Staging in an intercalation compound, with V₂, V₃, V₄ and μ

Each gallery of an infinite layered host is empty or full, n = 0 or 1, and full galleries must be at least 2 apart. The energy is the sum over i of w = V₂nᵢ₋₂nᵢ + V₃nᵢ₋₃nᵢ + V₄nᵢ₋₄nᵢ − μnᵢ. Bound the least energy per gallery, E₀, over all sequences, for (V₂, V₃, V₄, μ) = (2, −1, −1, 2), (3, −2, −3, 1) and (1, 3, 2, 2).

A sequence is a walk v → v′ on 8 states, the last four symbols, and w(x) is the cost of appending x, with × if that is forbidden. For any function u, u(v′) − u(v) telescopes, so E₀ ≥ min [w + u(v′) − u(v)] over all steps. Any cycle's mean cost is an upper bound, and the best u reaches the minimum mean cycle.

For (2, −1, −1, 2), no step is cheaper than appending 1 to 0100, so E₀ ≥ −1 − 2 = −3. Howard's policy iteration chooses one step p from each state, at first the cheapest. It keeps the best cycle, reroutes the states that miss it, and solves u(v) = w − (cycle mean) + u(v′) along p. The next round takes the steps of least w + u(v′). The table gives each round's p, after rerouting, and its u.

v | w(0) | w(1) | p₁ | u₁
0000 | 0 | −2 | 1 | 0
0001 | 0 | × | 0 | 1
0010 | 0 | 0 | 0 | 0
0100 | 0 | −3 | 1 | −1
0101 | 0 | × | 0 | 1
1000 | 0 | −3 | 1 | −1
1001 | 0 | × | 0 | 1
1010 | 0 | −1 | 0 | 0

Round 1: repeating (010) gives E₀ ≤ −1. Take u = u₁. Then no excess Δ = w + u(v′) − u(v) + 1 is negative:

v | u | Δ(0) | Δ(1)
0000 | 0 | 1 | 0
0001 | 1 | 0 | ×
0010 | 0 | 0 | 2
0100 | −1 | 1 | 0
0101 | 1 | 0 | ×
1000 | −1 | 2 | 0
1001 | 1 | 0 | ×
1010 | 0 | 0 | 1

Δ vanishes along 1001 → 0010 → 0100 → 1001, which repeats (001), which is stage 3, so E₀ = (V₃ − μ)/3 = −1. No other cycle ties. A cheapest fault, …(001) 0001001 (001)…, pays 1 on 0100 → 1000. Now vary μ alone. As E₀ is concave, certificates at the crossings and limits (not shown) prove the whole table.

a ground state | E₀ | range
(0) | 0 | μ ≤ −1
(001) | (−1 − μ)/3 | −1 ≤ μ ≤ 5
(01) | (1 − μ)/2 | μ ≥ 5

For (3, −2, −3, 1), no step is cheaper than appending 1 to 1000, so E₀ ≥ −3 − 1 = −4.

v | w(0) | w(1) | p₁ | u₁
0000 | 0 | −1 | 1 | 1
0001 | 0 | × | 0 | 1
0010 | 0 | 2 | 0 | 0
0100 | 0 | −3 | 1 | −1
0101 | 0 | × | 0 | 1
1000 | 0 | −4 | 1 | −2
1001 | 0 | × | 0 | 1
1010 | 0 | −1 | 0 | 0

Round 1: repeating (010) gives E₀ ≤ −1. Take u = u₁. Then no excess Δ = w + u(v′) − u(v) + 1 is negative:

v | u | Δ(0) | Δ(1)
0000 | 1 | 1 | 0
0001 | 1 | 0 | ×
0010 | 0 | 0 | 4
0100 | −1 | 0 | 0
0101 | 1 | 0 | ×
1000 | −2 | 4 | 0
1001 | 1 | 0 | ×
1010 | 0 | 0 | 1

Δ vanishes along 1001 → 0010 → 0100 → 1001, which repeats (001), which is stage 3, so E₀ = (V₃ − μ)/3 = −1. Other cycles, such as (0001), have no excess either. In all, 6 steps on 5 states lie on such cycles. The largest eigenvalue of their adjacency matrix is the root 1.2207 of x⁴ − x − 1, whose logarithm, 0.199, is the residual entropy per gallery. Now vary μ alone.

a ground state | E₀ | range
(0) | 0 | μ ≤ −3
(0001) | (−3 − μ)/4 | −3 ≤ μ ≤ 1
(001) | (−2 − μ)/3 | 1 ≤ μ ≤ 4
(01) | −μ/2 | μ ≥ 4

For (1, 3, 2, 2), no step is cheaper than appending 1 to 0000, so E₀ ≥ −2.

v | w(0) | w(1) | p₁ | u₁
0000 | 0 | −2 | 1 | 0
0001 | 0 | × | 0 | 11/7
0010 | 0 | −1 | 1 | 8/7
0100 | 0 | 1 | 0 | 6/7
0101 | 0 | × | 0 | 12/7
1000 | 0 | 0 | 0 | 3/7
1001 | 0 | × | 0 | 11/7
1010 | 0 | 1 | 0 | 9/7

Round 1: repeating (1010000) gives E₀ ≤ −3/7. Take u = u₁. Then no excess Δ = w + u(v′) − u(v) + 3/7 is negative:

v | u | Δ(0) | Δ(1)
0000 | 0 | 3/7 | 0
0001 | 11/7 | 0 | ×
0010 | 8/7 | 1/7 | 0
0100 | 6/7 | 0 | 15/7
0101 | 12/7 | 0 | ×
1000 | 3/7 | 0 | 11/7
1001 | 11/7 | 0 | ×
1010 | 9/7 | 0 | 13/7

Δ vanishes along 0101 → 1010 → 0100 → 1000 → 0000 → 0001 → 0010 → 0101, which repeats (0000101), with spacings 5 and 2, so E₀ = (V₂ − 2μ)/7 = −3/7. No other cycle ties. A cheapest fault, …(0000101) 000010000101 (0000101)…, pays 1/7 on 0010 → 0100. Now vary μ alone.

a ground state | E₀ | range
(0) | 0 | μ ≤ 0
(00001) | −μ/5 | 0 ≤ μ ≤ 5/3
(0000101) | (1 − 2μ)/7 | 5/3 ≤ μ ≤ 23/4
(00101) | (4 − 2μ)/5 | 23/4 ≤ μ ≤ 7
(01) | (3 − μ)/2 | μ ≥ 7